Energy bounds for the spin-½ Heisenberg chain with bonds from the substitution A → AAAB, B → AA

An infinite chain has spins Sₙ of length ½ (ħ = 1). A bond of type A adds 0.5 Sₙ·Sₙ₊₁ to H, and one of type B adds Sₙ·Sₙ₊₁. The letters are those of the infinite word that A → AAAB, B → AA generates. Bound the ground-state energy per site, e.

Bounds are rounded outwards (lower ones down, upper ones up). Gaps come from the printed bounds.

The word begins AAABAAABAAABAAAAABAAABAA. The letter counts transform by [[3, 2], [1, 0]], with leading eigenvalue (3 + √17)/2, so A and B have frequencies (−1 + √17)/4 and (5 − √17)/4. Counting longer words in the substituted ones gives theirs likewise. Share each term equally among the windows of three spins that hold it. H is the sum of the windows' operators, so e is at least the mean of their lowest levels.

bonds | frequency | operator | lowest level
AA | (−3 + √17)/2 | 0.25 S₁·S₂ + 0.25 S₂·S₃ | −0.25
AB | (5 − √17)/4 | 0.25 S₁·S₂ + 0.5 S₂·S₃ | −(3 + 2√3)/16 ≈ −0.4040
BA | (5 − √17)/4 | 0.5 S₁·S₂ + 0.25 S₂·S₃ | −(3 + 2√3)/16 ≈ −0.4040

So e ≥ −0.3176.

On four spins equal shares give −0.3351. Shares may depend on the word, if they still add up along the chain. These optimized and rounded ones do better:

bonds | frequency | operator | lowest level
AAA | (−11 + 3√17)/4 | 0.1 S₁·S₂ + 0.3 S₂·S₃ + 0.1 S₃·S₄ | −(5 + 2√7)/40 ≈ −0.2573
AAB | (5 − √17)/4 | 0.1 S₁·S₂ + 0.25 S₂·S₃ + 0.25 S₃·S₄ | −(6 + √39)/40 ≈ −0.3061
ABA | (5 − √17)/4 | 0.15 S₁·S₂ + 0.5 S₂·S₃ + 0.15 S₃·S₄ | −(4 + √19)/20 ≈ −0.4179
BAA | (5 − √17)/4 | 0.25 S₁·S₂ + 0.25 S₂·S₃ + 0.1 S₃·S₄ | −(6 + √39)/40 ≈ −0.3061

So e ≥ −0.3140.

On five spins equal shares give −0.3065. These optimized and rounded ones do better:

bonds | frequency | operator | lowest level
AAAA | −4 + √17 | 0.05 S₁·S₂ + 0.2 S₂·S₃ + 0.2 S₃·S₄ + 0.05 S₄·S₅ | −(5 + 2√5)/40 ≈ −0.2368
AAAB | (5 − √17)/4 | 0.05 S₁·S₂ + 0.15 S₂·S₃ + 0.1 S₃·S₄ + 0.05 S₄·S₅ | −0.1678
AABA | (5 − √17)/4 | 0.1 S₁·S₂ + 0.2 S₂·S₃ + 0.45 S₃·S₄ + 0.15 S₄·S₅ | −0.4444
ABAA | (5 − √17)/4 | 0.15 S₁·S₂ + 0.45 S₂·S₃ + 0.2 S₃·S₄ + 0.1 S₄·S₅ | −0.4444
BAAA | (5 − √17)/4 | 0.05 S₁·S₂ + 0.1 S₂·S₃ + 0.15 S₃·S₄ + 0.05 S₄·S₅ | −0.1678

So e ≥ −0.2976.

From above, cut the chain into blocks in symmetrized ground states, so that cut bonds average to zero. For example, open blocks have ground energies −0.375 for A, −0.750 for B, −0.808 for AAA, −1.161 for AAB and −1.000 for ABA. Optimized cuts give e ≤ −0.269 for blocks of up to 2 spins, −0.279 for 4, −0.2831 for 6, −0.2848 for 8, −0.2861 for 10, −0.2868 for 12 and −0.2873 for 14. With up to six, the main blocks are AABAA (37% of the spins), BAAAB (30%) and BAAAA (17%). After 5 substitutions A and B become blocks of 634 and 356 spins that tile the chain with the frequencies of A and B. On them, matrix-product states of bond dimension 16 have energies of at most −183.54 and −103.08, so the mean energy over the mean length gives e ≤ −0.2895.

In the optimized lower bounds below, each window may pass to the next any operator on their common spins, which can beat the shares printed above. A gap is the distance to −0.2895, as a fraction of |e| ≈ 0.2895.

spins | words | equal shares | gap | optimized | gap | time
3 | 3 | −0.3176 | 9.7% | −0.3176 | 9.7% | 0.06 s
4 | 4 | −0.3351 | 16% | −0.314 | 8.5% | 0.09 s
5 | 5 | −0.3065 | 5.9% | −0.2971 | 2.6% | 0.2 s
6 | 7 | −0.313 | 8.1% | −0.2965 | 2.4% | 0.3 s
7 | 8 | −0.302 | 4.3% | −0.2925 | 1.0% | 0.6 s
8 | 9 | −0.305 | 5.4% | −0.2924 | 1.0% | 2 s

Hence −0.2924 ≤ e ≤ −0.2895. The lower bound comes from the optimized windows of eight spins in this table, by a separate certificate that is not printed.